From DQG towards DQG+T1+T2, one inequality at a time: ZnGa, (3e, 6o)

The bond length is set to 2.65 Å. H is the Coulomb Hamiltonian of 3 electrons in the 6 natural orbitals of a ²B₁ CASSCF/cc-pVDZ solution, with 29 inner orbitals (15 a₁, 2 a₂, 6 b₁, 6 b₂) kept full. This finite model is defined by its integrals in double precision, and its lower bounds say nothing about the continuum.

Orbitals (C2v labels; main atomic weights; outer means beyond the valence shells):
1 (a₁): σ; Zn 4s 78%, Ga 4p 19%
2 (b₁): Ga 4pπ
3 (a₁): σ; Ga 4p 46%, Zn 4p 39%
4 (b₂), 5 (b₁): Zn 4pπ
6 (b₂): outer Zn dπ

The determinant Φ with occupations |210000⟩ and unpaired spins up lies at −3701.0279 hartree. E is H's lowest doublet eigenvalue, in millihartree (mEh) from there, and −E will be called the correlation energy. Starting from the DQG lower bound, how much does each short violated inequality of type T1 or T2 buy?

Energy bounds are rounded outwards (lower ones down, upper ones up). The gaps and percentages that follow come from the printed numbers, and are rounded up where marked ≤.

⟨H⟩ is linear in the one- and two-electron density matrices (the moments), so its minimum under conditions that every state obeys is a lower bound, here certified in interval arithmetic. The minimizing moments are called the optimum. With annihilators a, occupations n = a†a and their total N, ⟨B†B⟩ ≥ 0 for any linear combination B of monomials aa (D), a†a† (Q) or a†a (G). For aaa (T1) or a†aa (T2), the three-electron terms cancel in ⟨B†B + BB†⟩ ≥ 0. With S_z = S = 1/2, the sum rules are ⟨X(N↑ − 2)⟩ = ⟨X(N↓ − 1)⟩ = ⟨XS₊⟩ = 0 for X = 1 or a†a.

Full CI (18 ²B₁ functions) gives a state Ψ with the leading weights |210000⟩ 0.935, |012000⟩ 0.027, |010200⟩ 0.017, |010020⟩ 0.010, |101010⟩ 0.0043, |111000⟩ 0.0031 and occupations 1.878, 0.998, 0.062, 0.035, 0.027, 0.000. Ψ proves E ≤ −30.4839 and is numerically exact, so a lower bound's gap to that is its own slack. DQG gives E ≥ −30.5865, a gap of 0.34% of the correlation energy, and DQG+T1+T2 gives E ≥ −30.4840 (≤ 0.00033%, in 1.4 s). Each step below finds a few monomials that expose a violation in the last optimum, imposes the condition on all their combinations (a small block of its matrix), and minimizes again. Progress is given as a share of the way from DQG to DQG+T1+T2. Moments are uncertified, and those of the DQG optimum include the occupations 1.877, 0.997, 0.063, 0.035, 0.028, 0.000.

Step 1. The optimum violates T2 on orbitals 1 [σ], 2 [Ga 4pπ], 3 [σ] and 5 [Zn 4pπ]. Take B₁ = a†₃↓a₂↑a₁↑, B₂ = a†₁↓a₅↑a₁↑ and B₃ = a†₃↓a₅↑a₃↑ (braces are anticommutators).
rounded mean of | Ψ | DQG
{B₁†, B₁} = n₁↑n₂↑(1−n₃↓) + (1−n₁↑)(1−n₂↑)n₃↓ = n₃↓ + n₁↑n₂↑ − n₁↑n₃↓ − n₂↑n₃↓ | 0.93525 | 0.93488
{B₂†, B₂} = n₁↑(1−n₁↓)n₅↑ + (1−n₁↑)n₁↓(1−n₅↑) | 0.00307 | 0.00298
{B₃†, B₃} = n₃↑(1−n₃↓)n₅↑ + (1−n₃↑)n₃↓(1−n₅↑) | 0.00218 | 0.00251
{B₁†, B₂} = −[n₁↑ + (1−n₁↑)]a†₁↓a†₂↑a₅↑a₃↓ = −a†₁↓a†₂↑a₅↑a₃↓ | 0.04887 | 0.05129
{B₁†, B₃} = [(1−n₃↓) + n₃↓]a†₁↑a†₂↑a₅↑a₃↑ = a†₁↑a†₂↑a₅↑a₃↑ | −0.03925 | −0.04398
{B₂†, B₃} = [n₅↑ + (1−n₅↑)]a†₁↑a†₃↓a₃↑a₁↓ = a†₁↑a†₃↓a₃↑a₁↓ | −0.00153 | −0.00162
For B = B₁ − 9B₂ + 8B₃, the last column gives ⟨B†B + BB†⟩ = 0.93488 + 81×0.00298 + 64×0.00251 − 18×0.05129 − 16×0.04398 + 144×0.00162 = −0.05672, against 0.03610 in Ψ. Then E ≥ −30.5430, up by 0.0435, and 42% of the way.

Step 2. The optimum violates T2 on orbitals 1 [σ], 2 [Ga 4pπ] and 3 [σ]. Take B₁ = a†₃↓a₂↑a₁↑ and B₂ = a†₁↓a₃↑a₂↑.
rounded mean of | Ψ | after step 1
{B₁†, B₁} = n₁↑n₂↑(1−n₃↓) + (1−n₁↑)(1−n₂↑)n₃↓ = n₃↓ + n₁↑n₂↑ − n₁↑n₃↓ − n₂↑n₃↓ | 0.93525 | 0.93504
{B₂†, B₂} = (1−n₁↓)n₂↑n₃↑ + n₁↓(1−n₂↑)(1−n₃↑) | 0.02731 | 0.02706
{B₁†, B₂} = [n₂↑ + (1−n₂↑)]a†₁↑a†₁↓a₃↓a₃↑ = a†₁↑a†₁↓a₃↓a₃↑ | −0.15980 | −0.15982
In the last column the cross term's size exceeds the Cauchy–Schwarz limit √(0.93504×0.02706) = 0.15907. For B = B₁ + 6B₂, ⟨B†B + BB†⟩ = 0.93504 + 36×0.02706 − 12×0.15982 = −0.00864, against 0.00081 in Ψ. Then E ≥ −30.5369, up by 0.0061, and 48% of the way.

Step 3. The optimum violates T2 on orbitals 2 [Ga 4pπ] and 5 [Zn 4pπ]. Take B₁ = a†₂↓a₅↑a₂↑ and B₂ = a†₅↓a₅↑a₂↑.
rounded mean of | Ψ | after step 2
{B₁†, B₁} = n₂↑(1−n₂↓)n₅↑ + (1−n₂↑)n₂↓(1−n₅↑) = n₂↓ − n₂↑n₂↓ + n₂↑n₅↑ − n₂↓n₅↑ | 0.01240 | 0.01210
{B₂†, B₂} = n₂↑n₅↑(1−n₅↓) + (1−n₂↑)(1−n₅↑)n₅↓ | 0.00226 | 0.00204
{B₁†, B₂} = −[n₂↑n₅↑ − (1−n₂↑)(1−n₅↑)]a†₅↓a₂↓ = (1 − n₂↑ − n₅↑)a†₅↓a₂↓ | 0.00518 | 0.00517
In the last column the cross term's size exceeds the Cauchy–Schwarz limit √(0.01210×0.00204) = 0.00497. For B = 2B₁ − 5B₂, ⟨B†B + BB†⟩ = 4×0.01210 + 25×0.00204 − 20×0.00517 = −0.00400, against 0.00250 in Ψ. Then E ≥ −30.5319, up by 0.0050, and 53% of the way.

Step 4. The optimum violates T2 on orbitals 1 [σ], 2 [Ga 4pπ], 3 [σ] and 5 [Zn 4pπ]. Take B₁ = a†₁↓a₅↑a₃↑, B₂ = a†₃↓a₅↑a₁↑, B₃ = a†₃↓a₃↑a₂↑ and B₄ = a†₁↓a₂↑a₁↑.
rounded mean of | Ψ | after step 3
{B₁†, B₁} = (1−n₁↓)n₃↑n₅↑ + n₁↓(1−n₃↑)(1−n₅↑) = n₁↓ − n₁↓n₃↑ − n₁↓n₅↑ + n₃↑n₅↑ | 0.93525 | 0.93492
{B₂†, B₂} = n₁↑(1−n₃↓)n₅↑ + (1−n₁↑)n₃↓(1−n₅↑) | 0.02731 | 0.02737
{B₃†, B₃} = n₂↑n₃↑(1−n₃↓) + (1−n₂↑)(1−n₃↑)n₃↓ | 0.00307 | 0.00309
{B₄†, B₄} = n₁↑(1−n₁↓)n₂↑ + (1−n₁↑)n₁↓(1−n₂↑) | 0.00218 | 0.00243
{B₁†, B₂} = −[n₅↑ + (1−n₅↑)]a†₃↑a†₃↓a₁↓a₁↑ = −a†₃↑a†₃↓a₁↓a₁↑ | 0.15980 | 0.15978
{B₁†, B₃} = [n₃↑ + (1−n₃↑)]a†₃↓a†₅↑a₂↑a₁↓ = a†₃↓a†₅↑a₂↑a₁↓ | −0.04887 | −0.04878
{B₁†, B₄} = [(1−n₁↓) + n₁↓]a†₃↑a†₅↑a₂↑a₁↑ = a†₃↑a†₅↑a₂↑a₁↑ | −0.03925 | −0.04126
{B₂†, B₃} = [(1−n₃↓) + n₃↓]a†₁↑a†₅↑a₃↑a₂↑ = a†₁↑a†₅↑a₃↑a₂↑ | −0.00840 | −0.00820
{B₂†, B₄} = [n₁↑ + (1−n₁↑)]a†₁↓a†₅↑a₃↓a₂↑ = a†₁↓a†₅↑a₃↓a₂↑ | −0.00665 | −0.00671
{B₃†, B₄} = −[n₂↑ + (1−n₂↑)]a†₁↓a†₃↑a₃↓a₁↑ = −a†₁↓a†₃↑a₃↓a₁↑ | 0.00153 | 0.00151
For B = B₁ − 4B₂ + 3B₃ + 4B₄, the last column gives ⟨B†B + BB†⟩ = 0.93492 + 16×0.02737 + 9×0.00309 + 16×0.00243 − 8×0.15978 − 6×0.04878 − 8×0.04126 + 24×0.00820 + 32×0.00671 + 24×0.00151 = −0.01371, against 0.00022 in Ψ. Then E ≥ −30.5122, up by 0.0197, and 72% of the way.

Step 5. The optimum violates T2 on orbitals 1 [σ], 2 [Ga 4pπ] and 3 [σ]. Take B₁ = a†₂↓a₂↑a₁↑ and B₂ = a†₁↓a₃↑a₁↑.
rounded mean of | Ψ | after step 4
{B₁†, B₁} = n₁↑n₂↑(1−n₂↓) + (1−n₁↑)(1−n₂↑)n₂↓ = n₂↓ + n₁↑n₂↑ − n₁↑n₂↓ − n₂↑n₂↓ | 0.93577 | 0.93532
{B₂†, B₂} = n₁↑(1−n₁↓)n₃↑ + (1−n₁↑)n₁↓(1−n₃↑) | 0.00219 | 0.00200
{B₁†, B₂} = −[n₁↑ + (1−n₁↑)]a†₁↓a†₂↑a₃↑a₂↓ = −a†₁↓a†₂↑a₃↑a₂↓ | 0.04424 | 0.04529
In the last column the cross term's size exceeds the Cauchy–Schwarz limit √(0.93532×0.00200) = 0.04325. For B = B₁ − 18B₂, ⟨B†B + BB†⟩ = 0.93532 + 324×0.00200 − 36×0.04529 = −0.04712, against 0.05269 in Ψ. Then E ≥ −30.5080, up by 0.0042, and 77% of the way.

Step 6. The optimum violates T2 on orbitals 2 [Ga 4pπ] and 4, 5 [Zn 4pπ]. Take B₁ = a†₄↓a₅↑a₄↑ and B₂ = a†₄↓a₄↑a₂↑.
rounded mean of | Ψ | after step 5
{B₁†, B₁} = n₄↑(1−n₄↓)n₅↑ + (1−n₄↑)n₄↓(1−n₅↑) = n₄↓ − n₄↑n₄↓ + n₄↑n₅↑ − n₄↓n₅↑ | 0.00001 | 0.00002
{B₂†, B₂} = n₂↑n₄↑(1−n₄↓) + (1−n₂↑)(1−n₄↑)n₄↓ | 0.00001 | −0.00001
{B₁†, B₂} = −[n₄↑(1−n₄↓) − (1−n₄↑)n₄↓]a†₅↑a₂↑ = −(n₄↑ − n₄↓)a†₅↑a₂↑ | 0.00000 | −0.00013
The last column's −0.00001 for B₂ is already impossible, and the cross term makes it worse. For B = B₁ + B₂, ⟨B†B + BB†⟩ = 0.00002 − 0.00001 − 2×0.00013 = −0.00025, against 0.00002 in Ψ. Then E ≥ −30.5052, up by 0.0028, and 79% of the way.

Step 7. The optimum violates T2 on orbitals 1 [σ], 2 [Ga 4pπ], 3 [σ] and 5 [Zn 4pπ]. Take B₁ = a†₁↓a₅↑a₃↑, B₂ = a†₂↓a₅↑a₂↑ and B₃ = a†₅↓a₅↑a₂↑.
rounded mean of | Ψ | after step 6
{B₁†, B₁} = (1−n₁↓)n₃↑n₅↑ + n₁↓(1−n₃↑)(1−n₅↑) = n₁↓ − n₁↓n₃↑ − n₁↓n₅↑ + n₃↑n₅↑ | 0.93525 | 0.93499
{B₂†, B₂} = n₂↑(1−n₂↓)n₅↑ + (1−n₂↑)n₂↓(1−n₅↑) | 0.01240 | 0.01236
{B₃†, B₃} = n₂↑n₅↑(1−n₅↓) + (1−n₂↑)(1−n₅↑)n₅↓ | 0.00226 | 0.00218
{B₁†, B₂} = −[n₅↑ + (1−n₅↑)]a†₂↓a†₃↑a₂↑a₁↓ = −a†₂↓a†₃↑a₂↑a₁↓ | 0.04424 | 0.04532
{B₁†, B₃} = [n₅↑ + (1−n₅↑)]a†₃↑a†₅↓a₂↑a₁↓ = a†₃↑a†₅↓a₂↑a₁↓ | 0.00949 | 0.00873
{B₂†, B₃} = −[n₂↑n₅↑ − (1−n₂↑)(1−n₅↑)]a†₅↓a₂↓ = (1 − n₂↑ − n₅↑)a†₅↓a₂↓ | 0.00518 | 0.00519
For B = B₁ − 23B₂ + 49B₃, the last column gives ⟨B†B + BB†⟩ = 0.93499 + 529×0.01236 + 2401×0.00218 − 46×0.04532 + 98×0.00873 − 2254×0.00519 = −0.21983, against 0.14037 in Ψ. Then E ≥ −30.4928, up by 0.0124, and 91% of the way.

Step 8. The optimum violates T2 on orbitals 1 [σ], 2 [Ga 4pπ], 3 [σ] and 5 [Zn 4pπ]. Take B₁ = a†₃↓a₂↑a₁↑, B₂ = a†₁↓a₅↑a₃↑, B₃ = a†₁↓a₃↑a₂↑ and B₄ = a†₁↓a₂↑a₁↑, with {B₁†, B₂} = 0.
rounded mean of | Ψ | after step 7
{B₁†, B₁} = n₁↑n₂↑(1−n₃↓) + (1−n₁↑)(1−n₂↑)n₃↓ = n₃↓ + n₁↑n₂↑ − n₁↑n₃↓ − n₂↑n₃↓ | 0.93525 | 0.93513
{B₂†, B₂} = (1−n₁↓)n₃↑n₅↑ + n₁↓(1−n₃↑)(1−n₅↑) | 0.93525 | 0.93504
{B₃†, B₃} = (1−n₁↓)n₂↑n₃↑ + n₁↓(1−n₂↑)(1−n₃↑) | 0.02731 | 0.02729
{B₄†, B₄} = n₁↑(1−n₁↓)n₂↑ + (1−n₁↑)n₁↓(1−n₂↑) | 0.00218 | 0.00227
{B₁†, B₃} = [n₂↑ + (1−n₂↑)]a†₁↑a†₁↓a₃↓a₃↑ = a†₁↑a†₁↓a₃↓a₃↑ | −0.15980 | −0.15974
{B₁†, B₄} = −[n₁↑n₂↑ − (1−n₁↑)(1−n₂↑)]a†₁↓a₃↓ = (1 − n₁↑ − n₂↑)a†₁↓a₃↓ | 0.02224 | 0.02221
{B₂†, B₃} = −[(1−n₁↓)n₃↑ − n₁↓(1−n₃↑)]a†₅↑a₂↑ = (n₁↓ − n₃↑)a†₅↑a₂↑ | 0.00232 | 0.00220
{B₂†, B₄} = [(1−n₁↓) + n₁↓]a†₃↑a†₅↑a₂↑a₁↑ = a†₃↑a†₅↑a₂↑a₁↑ | −0.03925 | −0.03954
{B₃†, B₄} = −[(1−n₁↓)n₂↑ − n₁↓(1−n₂↑)]a†₃↑a₁↑ = (n₁↓ − n₂↑)a†₃↑a₁↑ | −0.00390 | −0.00360
For B = 4B₁ − B₂ + 20B₃ − 18B₄, the last column gives ⟨B†B + BB†⟩ = 16×0.93513 + 0.93504 + 400×0.02729 + 324×0.00227 − 160×0.15974 − 144×0.02221 − 40×0.00220 − 36×0.03954 + 720×0.00360 = −0.12748, against 0.06121 in Ψ. Then E ≥ −30.4892, up by 0.0036, and 95% of the way.

Some later steps, taken in the same way:
step | type | the block's lowest eigenvalue | E ≥ | of the way | gap over −E
10 | T2 | −0.000045 | −30.4882 | 96% | 0.014%
15 | T2 | −0.000006 | −30.4870 | 97% | 0.010%
20 | T2 | −0.000010 | −30.4859 | 98% | 0.0066%
25 | T2 | −0.000002 | −30.4849 | 99.1% | 0.0033%

At step 10, withdrawing the block of step 1, 2, 3, 4, 5, 6, 7 or 8 would cost 0.0018, under 0.0001, under 0.0001, 0.0202, under 0.0001, 0.0002, 0.0112 or 0.0033 mEh. After step 25 the search finds nothing more to add. After step 25, the whole matrix still has an eigenvalue of −0.00002 in T2.